Temple's bound with a proved gap for a 16-site piece of the square lattice in the Hubbard model

The sites, with one orbital each, lie on a square grid:

 1   2       3
 4   5   6   7
     8       9  10  11
    12  13  14  15  16

The 19 nearest-neighbour bonds are 1–2, 4–5–6–7, 9–10–11, 12–13–14–15–16, 1–4, 2–5, 3–7, 5–8, 7–9, 8–12, 9–14, 10–15 and 11–16. The Hamiltonian is H = −Σ tᵢⱼhᵢⱼ + U Σ nᵢ↑nᵢ↓, where hᵢⱼ = Σσ (c†ᵢσ cⱼσ + h.c.) hops along a bond. The hopping tᵢⱼ is 0.5 on 6–7, and 1 on the other bonds, with U = 2.

With four electrons and total spin 0, this finite lattice model has 5,440 multiplets, with energies E₀ ≤ E₁ ≤ …. We bound E₀ from both sides, using only products of the Hamiltonian with vectors.

Bounds are rounded outwards: lower ones (including Temple's ρ) down, and upper ones (the mean energies) up. Differences and percentages come from the printed numbers.

Temple's inequality says that a state with mean energy m and variance σ² gives E₀ ≥ m − σ²/(ρ − m), provided that m < ρ ≤ E₁. It follows from ⟨(H − E₀)(H − ρ)⟩ ≥ 0. A Ritz value for E₁ is an upper bound, so it can't serve as ρ. But the repulsion is positive, so no level Eⱼ falls as U grows, and at U = 0 all are known. The one-electron levels are ±2.5720, ±2.3323, ±1.5825, ±1.4730, ±1.0287, ±0.5335, ±0.4223 and 0 (twice). Listing their occupations from the lowest up, the free singlets begin:

level | occupations | energy
E₀ | 22 | −9.8086
E₁ | 211 | −9.0588
E₂ | 2101 | −8.9493
E₃ | 121 | −8.8191
E₄ | 1201 | −8.7096
E₅ | 21001 | −8.5050

So ρ = −9.059 is valid at U = 2. The trial states are Lanczos vectors grown from the free ground singlet, which has Σ⟨nᵢ↑nᵢ↓⟩ = 0.0134 + 2×0.0250 + 0.00004 + 0.1219 + 0.0052 + 0.0019 + 0.0110 + 0.0289 + 0.0415 + 2×0.0072 + 0.0012 + 0.0017 + 0.0285 + 0.0413 ≈ 0.3609, and so m ≈ −9.8086 + 2×0.3609. The tridiagonal matrix begins with −9.09, −1.84, −1.65, 3.48, 0.67 on its diagonal and 1.08, 2.76, 4.28, 5.97 beside it. Lehmann's bound is Temple's for the vector of the same Krylov space that makes it highest. Widths are shares of the 0.196 that m gains in all.

Lanczos steps | m ≥ E₀ | σ² | ρ − m | Temple | width | Lehmann | width
0 | −9.08644 | 1.1748 | 0.02744 | −51.9 | 21844% | −51.9 | 21844%
1 | −9.245 | 0.160 | 0.186 | −10.11 | 441% | −10.02 | 395%
2 | −9.269 | 0.0663 | 0.210 | −9.59 | 164% | −9.49 | 113%
3 | −9.275 | 0.0235 | 0.216 | −9.39 | 59% | −9.347 | 37%
4 | −9.2795 | 0.0114 | 0.2205 | −9.332 | 27% | −9.309 | 15%
6 | −9.2816 | 0.00254 | 0.2226 | −9.294 | 6.3% | −9.2872 | 2.9%
8 | −9.2823 | 0.00106 | 0.2233 | −9.2871 | 2.4% | −9.2841 | 0.92%
10 | −9.28260 | 0.000271 | 0.22360 | −9.2839 | 0.66% | −9.28312 | 0.27%
12 | −9.28266 | 0.000050 | 0.22366 | −9.28289 | 0.12% | −9.28279 | 0.066%
15 | −9.28267757 | 0.0000057 | 0.22367757 | −9.282704 | 0.013% | −9.282690 | 0.0063%

Taking E₀ ≈ −9.28267757, after two steps the upper bound is off by 0.014 and Temple's by 0.31. The inequality allows the admixed states to sit at ρ, 0.224 above E₀, while their typical excitation energy σ²/(m − E₀) is 0.0663/0.014 ≈ 4.7. The numerical E₁ ≈ −8.663 in place of ρ would narrow Temple's last bracket by a factor of 2.77. Temple's last bound is −9.282704, and Lehmann's best gives −9.282690 ≤ E₀ ≤ −9.28267757. This singlet is nondegenerate, with the next at least 0.22367757 higher.